The order of the low levels of Li₂He⁶⁺ (isosceles triangle with apex angle 120°, R = 0.6 bohr)

Two electrons move in the continuum around fixed nuclei: Li(1) and Li(2) are each a distance R from He, at an angle of 120°, where R = 0.6. In atomic units Ĥ = h₁ + h₂ + 1/r₁₂, with h = −∇²/2 − 3/r_Li(1) − 2/r_He − 3/r_Li(2). Energies omit the nuclear repulsion, 2·6/0.6 + 9/1.039 ≈ 28.66. The point group is C2v, with Li(1) at (0, 0.52, −0.07), He at (0, 0, 0.23) and Li(2) at (0, −0.52, −0.07). Levels are numbered 1¹A₁, 2¹A₁, … in each sector. How much of their order can be proved?

Bounds are rounded outwards (lower ones down, upper ones up). Gaps come from the printed numbers.

The states of h below −1.64 are counted by the eigenvalues above 1 of its Birman–Schwinger kernel. Expanding that in 1950 Sturmians, with a bound on the rest, shows that eigenvalue number 30 is at most 0.965, so there are only 29: 12×a₁ + 7×b₂ + 7×b₁ + 3×a₂. Gaussian orbitals |i⟩ approximate those, and 5×a₁ + 3×b₂ + a₂ + 2×b₁ more allow for correlation. Bounds on their residuals prove h ≥ Σ eᵢ|i⟩⟨i| − 1.64(1 − P), where P projects on all 40. These are the main ones used below, with their radius about the centre of charge, their mean inverse distance from each kind of centre (which shows where they sit) and their e:

orbital | √⟨r²⟩ | ⟨1/r_Li(1)⟩ | ⟨1/r_He⟩ | e
1a₁ | 0.557 | 2.04 | 2.44 | −12.208
1b₂ | 0.721 | 2.28 | 1.55 | −9.298
2a₁ | 0.873 | 1.33 | 1.81 | −6.317
1b₁ | 0.967 | 1.14 | 1.29 | −5.741
3a₁ | 1.3 | 1.06 | 1.26 | −4.836
4a₁ | 1.3 | 1.14 | 0.96 | −4.270
2b₂ | 1.5 | 0.91 | 0.88 | −3.709
1a₂ | 1.4 | 0.89 | 0.85 | −3.593
3b₂ | 1.6 | 0.86 | 0.77 | −3.592

Without repulsion a configuration has its bare energy, the sum of its e. A state with an electron outside P is only known to lie above −12.208 − 1.64 = −13.848, a ceiling on every bound from these orbitals. Bazley's projection restores part of the repulsion: by Cauchy–Schwarz, 1/r₁₂ is at least the operator that is (Q r₁₂ Q)⁻¹ on a set Q of configurations and 0 elsewhere, so that replacement lowers every level. Here Q holds all 1600 products, and the true Ĥ in the same space gives upper bounds (33 s). Each gap is relative to the level's distance below the one-electron ion at −12.197.

level | leading configuration (uncertified) | its bare energy | lower | upper | gap
1¹A₁ | (1a₁)² 98% | −12.208 − 12.208 = −24.416 | −22.772 | −22.665 | 1.0%
1³B₂ | 1a₁ 1b₂ over 99% | −12.208 − 9.298 = −21.506 | −20.425 | −20.384 | 0.50%
1¹B₂ | 1a₁ 1b₂ 98% | −12.208 − 9.298 = −21.506 | −19.685 | −19.519 | 2.3%
1³A₁ | 1a₁ 2a₁ 99% | −12.208 − 6.317 = −18.525 | −17.442 | −17.410 | 0.61%
2¹A₁ | 1a₁ 2a₁ 51% | −12.208 − 6.317 = −18.525 | −17.322 | −17.230 | 1.8%
3¹A₁ | (1b₂)² 47% | −9.298 − 9.298 = −18.596 | −17.026 | −16.903 | 2.6%
1³B₁ | 1a₁ 1b₁ 99% | −12.208 − 5.741 = −17.949 | −16.934 | −16.905 | 0.62%
1¹B₁ | 1a₁ 1b₁ 97% | −12.208 − 5.741 = −17.949 | −16.759 | −16.690 | 1.5%
2³A₁ | 1a₁ 3a₁ 96% | −12.208 − 4.836 = −17.044 | −16.176 | −16.148 | 0.71%
4¹A₁ | 1a₁ 3a₁ 87% | −12.208 − 4.836 = −17.044 | −16.030 | −15.961 | 1.8%
3³A₁ | 1a₁ 4a₁ 95% | −12.208 − 4.270 = −16.478 | −15.592 | −15.554 | 1.1%
5¹A₁ | 1a₁ 4a₁ 84% | −12.208 − 4.270 = −16.478 | −15.480 | −15.389 | 2.9%
2³B₂ | 1a₁ 2b₂ 68% | −12.208 − 3.709 = −15.917 | −15.193 | −15.164 | 0.98%
2¹B₂ | 1a₁ 2b₂ 86% | −12.208 − 3.709 = −15.917 | −15.165 | −15.124 | 1.4%
3³B₂ | 1a₁ 3b₂ 67% | −12.208 − 3.592 = −15.800 | −15.071 | −15.038 | 1.2%
3¹B₂ | 1a₁ 3b₂ 87% | −12.208 − 3.592 = −15.800 | −15.061 | −15.019 | 1.5%
1³A₂ | 1a₁ 1a₂ 97% | −12.208 − 3.593 = −15.801 | −15.036 | −14.996 | 1.4%
1¹A₂ | 1a₁ 1a₂ 94% | −12.208 − 3.593 = −15.801 | −15.032 | −14.988 | 1.6%

The same calculation puts every other level at −14.720 or above, so exactly 10·1 + 8·3 = 34 states lie lower, counting each level's spin and spatial degeneracy. The proved order is 1¹A₁ < 1³B₂ < 1¹B₂ < 1³A₁ < 2¹A₁ < {3¹A₁, 1³B₁} < 1¹B₁ < 2³A₁ < 4¹A₁ < 3³A₁ < 5¹A₁ < {2³B₂, 2¹B₂} < {3³B₂, 3¹B₂, 1³A₂, 1¹A₂}, with chains of overlapping enclosures in braces. Within braces, 3³B₂ lies below 1³A₂ and 1¹A₂.

Separate Temple–Lehmann bounds with correlated Gaussians narrow 1¹A₁ to [−22.6713714, −22.6713561], 1³B₂ to [−20.3857427, −20.3857269], 1¹B₂ to [−19.5297730, −19.5297444], 2³B₂ to [−15.1787, −15.1691] and 3³B₂ to [−15.057, −15.043]. That sharpens the order to 1¹A₁ < 1³B₂ < 1¹B₂ < 1³A₁ < 2¹A₁ < {3¹A₁, 1³B₁} < 1¹B₁ < 2³A₁ < 4¹A₁ < 3³A₁ < 5¹A₁ < 2³B₂ < 2¹B₂ < {3¹B₂, 3³B₂, 1³A₂, 1¹A₂}. Within braces, 3³B₂ lies below 1³A₂ and 1¹A₂.

Where one configuration makes up at least half of both a triplet and a singlet of the same symmetry, the best of these enclosures test Hund's rule. The means are those of the pure configuration in each spin:

configuration | levels | ⟨r₁₂⟩ | ⟨1/r₁₂⟩ | singlet − triplet | lower level
1a₁ 1b₂ | 1³B₂, 1¹B₂ | 1.02, 0.644 | 1.11, 2.07 | [0.8559539, 0.8559983] | triplet
1a₁ 2a₁ | 1³A₁, 2¹A₁ | 1.03, 0.873 | 1.13, 1.55 | [0.088, 0.212] | triplet
1a₁ 1b₁ | 1³B₁, 1¹B₁ | 1.10, 0.969 | 1.06, 1.33 | [0.146, 0.244] | triplet
1a₁ 3a₁ | 2³A₁, 4¹A₁ | 1.27, 1.23 | 0.933, 1.18 | [0.118, 0.215] | triplet
1a₁ 4a₁ | 3³A₁, 5¹A₁ | 1.28, 1.27 | 0.922, 1.05 | [0.074, 0.203] | triplet
1a₁ 2b₂ | 2³B₂, 2¹B₂ | 1.46, 1.45 | 0.816, 0.886 | [0.0041, 0.0547] | triplet
1a₁ 3b₂ | 3³B₂, 3¹B₂ | 1.61, 1.60 | 0.743, 0.826 | [−0.018, 0.038] | undecided
1a₁ 1a₂ | 1³A₂, 1¹A₂ | 1.42, 1.41 | 0.835, 0.891 | [−0.036, 0.048] | undecided